Three lower bounds compared for a well between two plateaus

(a) A particle on the line has H = −d²/dx² + V with V = 20 tanh⁴x − (1/4) tanh x (ħ²/2m = 1). E₀ is its lowest energy. Bound E₀ by a solvable potential, by a factorization and by Temple's inequality.
(b) As in (a), with V = 20 tanh⁴x − (1/2) tanh x.

Bounds are rounded outwards (lower ones down, upper ones up), and energy variances are rounded up. Gaps, percentages and ratios of misses come from the rounded numbers as printed.

(a) Put t = tanh x ∈ (−1, 1), so that t′ = 1 − t² and V = 20t⁴ − t/4, which tends to 81/4 on the left and 79/4 on the right.

The Rosen–Morse potential V₀ = 35t²/4 − t/4 has levels eₙ = 35/4 − (5/2 − n)² − (1/64)/(5/2 − n)² while 5/2 − n > √2/4, and a continuum from 17/2. Since
  V − V₀ + 1 = 20t⁴ − 35t²/4 + 1 = 20(t² − 7/32)² + 11/256 ≥ 0
min–max gives E₀ ≥ 999/400 − 1 = 599/400.

For real W(x), integrating ‖ψ′ + Wψ‖² by parts gives H = A†A + U, with A = d/dx + W and U = V + W′ − W². As A†A ≥ 0, E₀ ≥ inf U, and a number lies under U if the difference can be written with no negative term. With W = bt³ + at, U = −b²t⁶ + (−2ab − 3b + 20)t⁴ + (−a² − a + 3b)t² − t/4 + a, and inf U is largest near a = 2.17 and b = 2.04. For W = 2t³ + 13t/6,
  W′ = −6t⁴ + 23t²/6 + 13/6 and W² = 4t⁶ + 26t⁴/3 + 169t²/36
  U = −4t⁶ + 16t⁴/3 − 31t²/36 − t/4 + 13/6
  U − 523/256 = −4t⁶ + 16t⁴/3 − 31t²/36 − t/4 + 95/768 = (t − 3/8)²[(t + 3/8)²[4(t + 1)(1 − t) + 5/24] + 907/4608] + (629/3072)(t − 1/4)² ≥ 0
so E₀ ≥ 523/256 > 2.042.

Let E₁ be the bottom of the rest of the spectrum. The Rosen–Morse potential V₀ = 63t²/4 has levels eₙ = 63/4 − (7/2 − n)² while 7/2 − n > 0, and a continuum from 63/4. Since
  V − V₀ + 10/3 = 20t⁴ − 63t²/4 − t/4 + 10/3 = 20(t² − 2/5)² + (1/4)(t − 1/2)² + 17/240 ≥ 0
min–max gives E₁ ≥ 19/2 − 10/3 = 37/6. If E₁ ≥ ρ, then (H − E₀)(H − ρ) ≥ 0, so a state of mean energy η < ρ and variance σ² gives Temple's bounds η − σ²/(ρ − η) ≤ E₀ ≤ η.

For ψ = φ = sech³x, (H − 3)ψ = (20t⁴ − 12t² − t/4)φ. Averaging over the normalized φ², (n + 6)⟨tⁿ⁺¹⟩ = n⟨tⁿ⁻¹⟩, so ⟨t⟩ = 0, ⟨t²⟩ = 1/7, ⟨t³⟩ = 0, ⟨t⁴⟩ = 1/21, ⟨t⁵⟩ = 0, ⟨t⁶⟩ = 5/231 and ⟨t⁸⟩ = 5/429. Then
  (ψ, (H − 3)ψ) = ⟨20t⁴ − 12t² − t/4⟩ = 20/21 − 12/7 = −16/21
  ‖(H − 3)ψ‖² = ⟨400t⁸ − 480t⁶ − 10t⁵ + 144t⁴ + 6t³ + t²/16⟩ = 2000/429 − 800/77 + 48/7 + 1/112 = 54701/48048
so η = 3 − 16/21 = 47/21 and σ² = 54701/48048 − (16/21)² < 0.558. Thus E₀ ≥ 47/21 − 0.558/(37/6 − 47/21) > 2.096.

So 2.096 ≤ E₀ ≤ 2.239, a gap of 6.4% of the zero-point energy (2.24). Numerically (uncertified) E₀ ≈ 2.2111. On the same scale the lower bounds 1.497, 2.042 and 2.096 miss it by 32%, 7.5% and 5.1%, and the upper by 1.2%. Here Temple's inequality comes 0.1691/0.1151 ≈ 1.5 times closer than the factorization.

(b) Put t = tanh x ∈ (−1, 1), so that t′ = 1 − t² and V = 20t⁴ − t/2, which tends to 41/2 on the left and 39/2 on the right.

The Rosen–Morse potential V₀ = 6t² − t/2 has levels eₙ = 6 − (2 − n)² − (1/16)/(2 − n)² while 2 − n > 1/2, and a continuum from 11/2. Since
  V − V₀ + 9/20 = 20t⁴ − 6t² + 9/20 = 20(t² − 3/20)² ≥ 0
min–max gives E₀ ≥ 127/64 − 9/20 = 491/320.

With W = kt³ + bt + a, U = −k²t⁶ + (−2bk − 3k + 20)t⁴ − 2akt³ + (−b² − b + 3k)t² − (2ab + 1/2)t + b − a², and inf U is largest near a = −0.101, b = 2.22 and k = 1.97. For W = 48t³/25 + 56t/25 − 1/10,
  W′ = −144t⁴/25 + 88t²/25 + 56/25 and W² = 2304t⁶/625 + 5376t⁴/625 − 48t³/125 + 3136t²/625 − 56t/125 + 1/100
  U = −2304t⁶/625 + 3524t⁴/625 + 48t³/125 − 936t²/625 − 13t/250 + 223/100
  U − 21/10 = (t − 3/8)²[(t + 5/12)²[(t + 1)(2496/625 − 2304t/625) + 6734/24625] + (24642/123125)(t + 188/333)²] + (97t/8000 + 5393/320000) ≥ 0
so E₀ ≥ 21/10 = 2.1.

The Rosen–Morse potential V₀ = 374t²/25 has levels eₙ = 374/25 − (17/5 − n)² while 17/5 − n > 0, and a continuum from 374/25. Since
  V − V₀ + 10/3 = 20t⁴ − 374t²/25 − t/2 + 10/3 = 20(t² − 2/5)² + (15/32)(t − 8/15)² + 457t²/800 ≥ 0
min–max gives E₁ ≥ 46/5 − 10/3 = 88/15 > 17/3.

For ψ = φ = sech³x, (H − 3)ψ = (20t⁴ − 12t² − t/2)φ. Averaging over the normalized φ², (n + 6)⟨tⁿ⁺¹⟩ = n⟨tⁿ⁻¹⟩, so ⟨t⟩ = 0, ⟨t²⟩ = 1/7, ⟨t³⟩ = 0, ⟨t⁴⟩ = 1/21, ⟨t⁵⟩ = 0, ⟨t⁶⟩ = 5/231 and ⟨t⁸⟩ = 5/429. Then
  (ψ, (H − 3)ψ) = ⟨20t⁴ − 12t² − t/2⟩ = 20/21 − 12/7 = −16/21
  ‖(H − 3)ψ‖² = ⟨400t⁸ − 480t⁶ − 20t⁵ + 144t⁴ + 12t³ + t²/4⟩ = 2000/429 − 800/77 + 48/7 + 1/28 = 13997/12012
so η = 3 − 16/21 = 47/21 and σ² = 13997/12012 − (16/21)² < 0.585. Thus E₀ ≥ 47/21 − 0.585/(17/3 − 47/21) = 69467/33600 > 2.067.

So 2.100 ≤ E₀ ≤ 2.239, a gap of 6.1% of the zero-point energy (2.27). Numerically (uncertified) E₀ ≈ 2.2057. On the same scale the lower bounds 1.534, 2.100 and 2.067 miss it by 30%, 4.7% and 6.1%, and the upper by 1.5%. Here the factorization comes 0.1387/0.1057 ≈ 1.3 times closer than Temple's inequality.